Moment hierarchy for the spin-1/2 XXZ model in a field on a six-coordinated tetragonal net, J = (1, 1), Δ = 0.5, h = 3

Spins 1/2 with Pauli matrices X, Y, Z sit on an infinite six-coordinated tetragonal net. Its 3D cell has four sites (A1 to A4), and A3(1,0,0) is A3 shifted by (1,0,0) cells. Each cell's twelve bonds form two symmetry classes:
class 1, J₁ = 1: A1–A3(1,0,0), A1–A3(1,0,−1), A2–A4(0,1,0), A2–A4(0,1,1) (making chains)
class 2, J₂ = 1: A1–A2, A1–A2(0,0,2), A1–A4, A1–A4(0,0,2), A2–A3, A2–A3(0,0,−2), A3–A4, A3–A4(0,0,2) (making one-dimensional strands)
H = Σ J (XᵢXⱼ + YᵢYⱼ + Δ ZᵢZⱼ) − h Σ Zᵢ counts each bond once, with Δ = 0.5 and h = 3. Bound the ground-state energy per site, e.

Bounds and proved ranges are rounded outwards (lower ends down, upper ends up). Gaps and percentages come from the printed numbers.

Let t₁, t₂ be the means of ⟨XX + YY⟩ over each class, z₁, z₂ those of ⟨ZZ⟩ over each class and m that of ⟨Z⟩ over the sites. Then e = t₁ + 2t₂ + 0.5 z₁ + z₂ − 3m. Averaged over spin rotations about z, a bond has ⟨XX⟩ = ⟨YY⟩ = t/2. Let each bond take the field 0.5 |J| from each end. One bond splits into blocks with ZZ = −1 and 1, with levels −2.5, 1.5, −0.5, 1.5. Term by term, e ≥ −3 × 2.5 = −7.5000.

Any state bounds e from above. These repeat a unit along the given cell vectors, perhaps with commuting or disjoint gates on top, so that interval arithmetic can evaluate them on the infinite lattice.
optimized unit | repeated by | e ≤
eight unentangled spins | (1,1,0) (1,−1,−1) (0,0,1) | −3.5 + 10⁻⁶
eight spins with 24 commuting gates exp(−iθSᶻSᶻ), one a bond, in local axes | (1,1,0) (1,−1,−1) (0,0,1) | −3.7492
two 12-site clusters | (1,1,0) (1,−1,0) (0,0,3) | −3.6522
one 13-site and one 11-site cluster joined by six 4-site gates | (1,1,0) (1,−1,−1) (0,0,3) | −3.7205

The matrix ⟨P†Q⟩ over any list of operators is positive semidefinite in every state. A ground state averaged over symmetries keeps its energy, so entries can be equated under translations and 16 point operations, and many vanish or coincide by spin symmetries and time reversal. Optimizing over the remaining entries, or moments, is a semidefinite program, whose dual certificate is verified in interval arithmetic. The list is centred on A1, with 1 included, and reach is the sum of an operator's sites' distances from the centre, in bonds. For example, with A1, A3(1,0,0), A2, A3(1,0,−1) as sites 0 to 3, the matrix's real part includes
P \ Q | X₀ | X₁ | X₂ | iZ₀Y₂ | iZ₀Y₃
X₀ | 1 | (1/2)t₁ | (1/2)t₂ | (1/2)t₂ | (1/2)t₁
X₁ | (1/2)t₁ | 1 | ⟨X₁X₂⟩ | 0 | 0
X₂ | (1/2)t₂ | ⟨X₁X₂⟩ | 1 | −z₂ | 0
iZ₀Y₂ | (1/2)t₂ | 0 | −z₂ | 1 | ⟨Y₂Y₃⟩
iZ₀Y₃ | (1/2)t₁ | 0 | 0 | ⟨Y₂Y₃⟩ | 1

rung | operators added (how many) | moments | e ≥ | relative gap to −3.7492 | uncertified t₁, t₂, z₁, z₂, m | seconds
1 | X, Y, Z to reach 1 (21); H's own bond strings to reach 1 (18) | 31 | −4.2905 | 14% | −1.00, −1.00, −0.29, −0.29, 0.28 | <0.1
2 | other Pauli strings on bonds to reach 1 (36) | 37 | −4.2107 | 12% | −1.08, −1.08, −0.14, −0.14, 0.26 | <0.1
3 | products of spins two steps apart to reach 2 (342) | 1397 | −3.8996 | 4.0% | −0.98, −0.99, −0.07, −0.07, 0.28 | 2
4 | X, Y, Z to reach 2 (90); three-spin products to reach 2 (405) | 1739 | −3.8743 | 3.3% | −0.97, −0.99, −0.06, −0.07, 0.28 | 6
Three-spin products live on connected triples.

Starting from rung 3's −3.8996, each group of operators is either dropped or extended by one shell, and the extensions' gains were used to choose rung 4:
operators | e ≥ if dropped | next reach (how many) | moments | e ≥ if extended
X, Y, Z | −3.9528 | 2 (90) | 1605 | −3.8952
H's own bond strings | −3.9145 | 3 (108) | 2693 | −3.8821
other Pauli strings on bonds | −3.9189 | 3 (216) | 2942 | −3.8766
products of spins two steps apart | −4.2107 | not run | – | –
three-spin products | absent | 2 (405) | 1739 | −3.8743
Dropping products of spins two steps apart costs most, 0.3111 or 207% of that rung's gap. Of the extensions that were run, that of three-spin products gains most, 0.0253 or 17% of that rung's gap.

Rung 4 raises the −7.5000 found by hand to −3.8743, with a separate certificate that isn't printed. So −3.8743 ≤ e ≤ −3.7492, which is 0.2492 to 0.3743 below the unentangled state's −3.5. Diagonalizing 16 sites with periods (1,0,0) (0,1,0) (0,0,4) gives an uncertified −3.0068, which the upper bound rules out for the infinite lattice. Minimizing and maximizing a mean under rung 3 and e ≤ −3.7492 bounds it too.
symmetry-averaged mean | rung 4, uncertified | best trial state | proved range
t₁ | −0.973 | −0.948 | −1.163 to −0.699
t₂ | −0.985 | −0.948 | −1.099 to −0.798
z₁ | −0.064 | −0.021 | not run
z₂ | −0.065 | −0.021 | not run
m | 0.278 | 0.291 | 0.113 to 0.454
XX on A1–A1(0,0,1) (2 steps) | 0.424 | not run | 0.159 to 0.530
XX on A1–A3 (2 steps) | 0.445 | not run | 0.262 to 0.574
XX on A1–A2(0,0,1) (3 steps) | −0.449 | not run | −0.609 to −0.046
XX on A1–A3(1,0,1) (3 steps) | −0.447 | not run | not run
XX on A1–A3(0,0,1) (4 steps) | 0.478 | not run | not run

At other values of h, rung 3 and a state with commuting gates, its repeating unit and angles chosen afresh for each row, give these bounds, beside some of the rung's uncertified means:
h | e ≥ | e ≤ | relative gap | m | XX on A1–A1(0,0,1)
0 | −3.4749 | −3.3168 | 4.8% | 0.00 | 0.45
1 | −3.5232 | −3.3644 | 4.7% | 0.10 | 0.45
2 | −3.6655 | −3.5079 | 4.5% | 0.19 | 0.44
4 | −4.2308 | −4.0916 | 3.4% | 0.38 | 0.39
5 | −4.6598 | −4.5394 | 2.7% | 0.48 | 0.36
7 | −5.8366 | −5.7720 | 1.1% | 0.71 | 0.25